A donor in a parabolic well and a perpendicular magnetic field

The confinement has ω_z = 0.5, and B = 3 lies along z. In effective atomic units and without spin, H = ½(p + A)² + 0.125z² − 1/r, with A = (−1.5y, 1.5x, 0). Enclose E, the lowest level with L_z = m = −1 and even parity under z → −z, in the 3D continuum.

Bounds, including intermediate ones, are rounded outwards (lower ones down, upper ones up), and each ε up to which W ≥ 0 is proved is rounded down. Gaps and percentages come from the printed numbers.

In this sector H = H₀ − 1/r with H₀ = ½p² + 1.125ρ² + 0.125z² − 1.5, where ρ² = x² + y². Its transverse frequency is 1.5. Its spectrum in the sector starts at E₀ = 2·1.5 + 0.5·0.5 − 1.5 = 1.75.

Dropping the harmonic terms leaves the Coulomb level n = 2, so E ≥ −1/8 − 1.5. By the diamagnetic inequality, 0.27(p + A)² − 1/r ≥ −0.5/0.54. The rest of H is at least 0.8595, so E ≥ −0.0665. The tangent 1.125ρ² ≥ 1.4309 − 0.455/ρ² turns |m| = 1 into 0.3 and n into 1.3, so dropping the well in z, E ≥ −0.3650. Giving 0.125p² to the attraction puts its level n = 2 at −0.125/0.25. Then H₀ − 0.125p² starts at 3.25·√0.75 − 1.5 ≥ 1.3145. Together, E ≥ 0.8145. From above, the trial function r e^(−λr) with nℓ = 2p has ⟨H⟩ = 0.5λ² − 0.5λ − 1.5 + 6.9375/λ², and λ = 2.1 gives E ≤ 1.2282.

To prove E ≥ ε, show that H − ε has no negative eigenvalue. For a share t of the kinetic energy, write H − ε = [t(p² + λ²)/2 − 1/r] + W. The bracket is diagonal in the Sturmians, which are Coulomb functions with the common exponent λ and ⟨1/r⟩ = 1. Its entries are tλn − 1, with n = radial nodes + ℓ + 1, so only the first few are negative. If W ≥ 0, then W ≥ WP(PWP)⁻¹PW for any projector P (Aronszajn), and with P on a few Sturmians that leaves a finite matrix. For one function φ, with w = ⟨s, Wφ⟩ on each Sturmian s, the determinant changes sign, so that one negative eigenvalue is lifted, if ⟨φ, Wφ⟩ + Σw²/(tλn − 1) < 0. Sturmians left out of a table have w = 0.

Take t = 0.182, λ = 2.5 and ε = 0.87. Then H₀ − 0.091p² starts at 3.25·√0.818 − 1.5 ≥ 1.4394. That is at least ε + tλ²/2 = 1.43875, so W ≥ 0. For the single Sturmian φ with nℓ = 2p,
  Wφ = [4.09/r − 5.495 + 1.125ρ² + 0.125z²]φ.
The table has each operator's element between s and φ at λ = 1. By scaling, w is their sum with the weights −5.495/2.5 = −2.198, 1.125/2.5³ = 0.072 and 0.125/2.5³ = 0.008, plus 4.09 for s = φ.
s (nℓ) | overlap | ρ² | z² | w | tλn − 1 | w²/(tλn − 1)
2p | 2 | 12 | 3 | 0.5820 | −0.09 | −3.764
3p | −1 | −18 | −9/2 | 0.8660 | 0.365 | 2.055
4p | 0 | 18√10/5 | 9√10/10 | 0.8424 | 0.82 | 0.8654
4f | 0 | −8√15/5 | 8√15/5 | −0.3966 | 0.82 | 0.1918
5p | 0 | −6√5/5 | −3√5/10 | −0.1986 | 1.275 | 0.03093
5f | 0 | 2√30/5 | −2√30/5 | 0.1402 | 1.275 | 0.01542
The last column and ⟨φ, Wφ⟩ = 0.5820 add up to −0.023 < 0. That lifts the bracket's only negative entry, so E ≥ 0.87.

A mixture φ = Σ c·s does better, at t = 0.14, λ = 3 and ε = 0.882. Then H₀ − 0.07p² starts at 3.25·√0.86 − 1.5 ≥ 1.5139. That covers ε + tλ²/2 = 1.512. With ⟨X⟩ for ⟨s, Xφ⟩ at λ = 3,
  w = ⟨s, Wφ⟩ = 2.58·n·c − 6.882⟨1⟩ + 1.125⟨ρ²⟩ + 0.125⟨z²⟩.
s (nℓ) | c | ⟨1⟩ | ⟨ρ²⟩ | ⟨z²⟩ | w | tλn − 1 | w²/(tλn − 1)
2p | 20 | 15.33333 | 12.46725 | 3.116813 | 12.0913 | −0.16 | −913.747
3p | −6 | −12.13962 | −21.89181 | −5.472954 | 11.7925 | 0.26 | 534.858
4p | −1 | 1.828944 | 16.63741 | 4.159352 | −3.66979 | 0.68 | 19.8049
4f | 0 | 0 | −7.30708 | 7.30708 | −7.30708 | 0.68 | 78.5197
5p | 0 | 0.707107 | −4.42899 | −1.10725 | −9.98733 | 1.1 | 90.6789
5f | 0 | 0 | 3.61963 | −3.61963 | 3.61963 | 1.1 | 11.9107
6p | 0 | 0 | −0.916817 | −0.229204 | −1.06007 | 1.52 | 0.7393
6f | 0 | 0 | 0.0558665 | −0.0558665 | 0.0558665 | 1.52 | 0.002053
7p | 0 | 0 | 0.525874 | 0.131468 | 0.608042 | 1.94 | 0.1906
7f | 0 | 0 | −0.298142 | 0.298142 | −0.298142 | 1.94 | 0.04582
Here Σ cw = 174.7 and the last column sums to −177.0. Their total is negative, so E ≥ 0.882.

Now P takes all Sturmians with n ≤ N. The upper bound is Rayleigh–Ritz's in the same shells, with its own λ, and both are checked in interval arithmetic.
N | functions | λ | t | lower | upper | gap/binding | seconds, given λ
2 | 1 | 2.4 | 0.191 | 0.870 | 1.23 | 0.42 | 0.01
3 | 2 | 3 | 0.141 | 0.876 | 1.04 | 0.19 | 0.01
4 | 4 | 2.6 | 0.1696 | 0.8882 | 0.933 | 0.052 | 0.01
6 | 9 | 2.6 | 0.1688 | 0.8924 | 0.8984 | 0.0070 | 0.01
8 | 16 | 3 | 0.1384 | 0.89392 | 0.89462 | 8.2e-4 | 0.02
11 | 30 | 4 | 0.08857 | 0.894177 | 0.894207 | 3.5e-5 | 0.02
15 | 56 | 5 | 0.06047 | 0.8941910 | 0.89419264 | 1.9e-6 | 0.03
21 | 110 | 5 | 0.06 | 0.89419253081 | 0.89419253152 | 8.3e-10 | 0.02
The binding energy obeys 0.85580746848 ≤ E₀ − E ≤ 0.85580746919, and relative gaps use its lower end. The earlier lower bounds fall short of the best upper one by 294% (free atom), 112% (diamagnetic inequality), 147% (tangent), 9.3% (shared kinetic energy), 2.8% (one-function projection) and 1.4% (mixture).

Keeping only the lowest angular momenta, at N = 11 and the same λ, with t searched afresh:
max ℓ | its weight in ψ at N = 21 (uncertified) | lower | upper
1 | 0.9485 | 0.8859 | 0.985
3 | 0.0483 | 0.8937 | 0.9041
5 | 0.0030 | 0.89415 | 0.89520
7 | 1.9e-4 | 0.894177 | 0.894289

At N = 11 and λ = 4, a small t leaves more Sturmians with tλn < 1, and a large t makes W ≥ 0 fail sooner:
t | 1/(tλ) | W ≥ 0 is proved up to ε = | lower
0.009 | 27.8 | 1.6633 | none found
0.02 | 12.5 | 1.5573 | none found
0.05 | 5.00 | 1.2677 | 0.89384
0.08857 | 2.82 | 0.894177 | 0.894177
0.17 | 1.47 | 0.1008 | 0.100

The best Ritz function's moments (uncertified), with the first trial's in brackets, are ⟨1/r⟩ ≈ 0.910 (1.05), ⟨ρ²⟩ ≈ 1.20 (1.36) and ⟨z²⟩ ≈ 0.638 (0.340).

Other levels, bounded the same way:
sector | level | lower | upper | level − E ≥ | ≤
m = 0, even in z | 1 | 0.39155 | 0.39157 | −0.50265 | −0.50262
m = 0, odd in z | 1 | 1.55978 | 1.55979 | 0.66558 | 0.66560
m = −1, odd in z | 1 | 1.67043 | 1.67044 | 0.77623 | 0.77625

The sector's lowest level of H + gρ² is concave in g, and its slope is the mean ⟨ρ²⟩. So the chords between lower bounds at ±g and E ≤ 0.89419253152 enclose that mean.
g | lower at g | lower at −g | mean ≥ | ≤
0.3 | 1.23319507606 | 0.51010763355 | 1.13 | 1.29
0.03 | 0.92983945223 | 0.85810407494 | 1.188 | 1.203
0.003 | 0.89777681423 | 0.89060383293 | 1.1947 | 1.1963
The magnetic moment is −dE/dB = 0.5 − 0.75⟨ρ²⟩, so it lies between −0.3973 and −0.3960.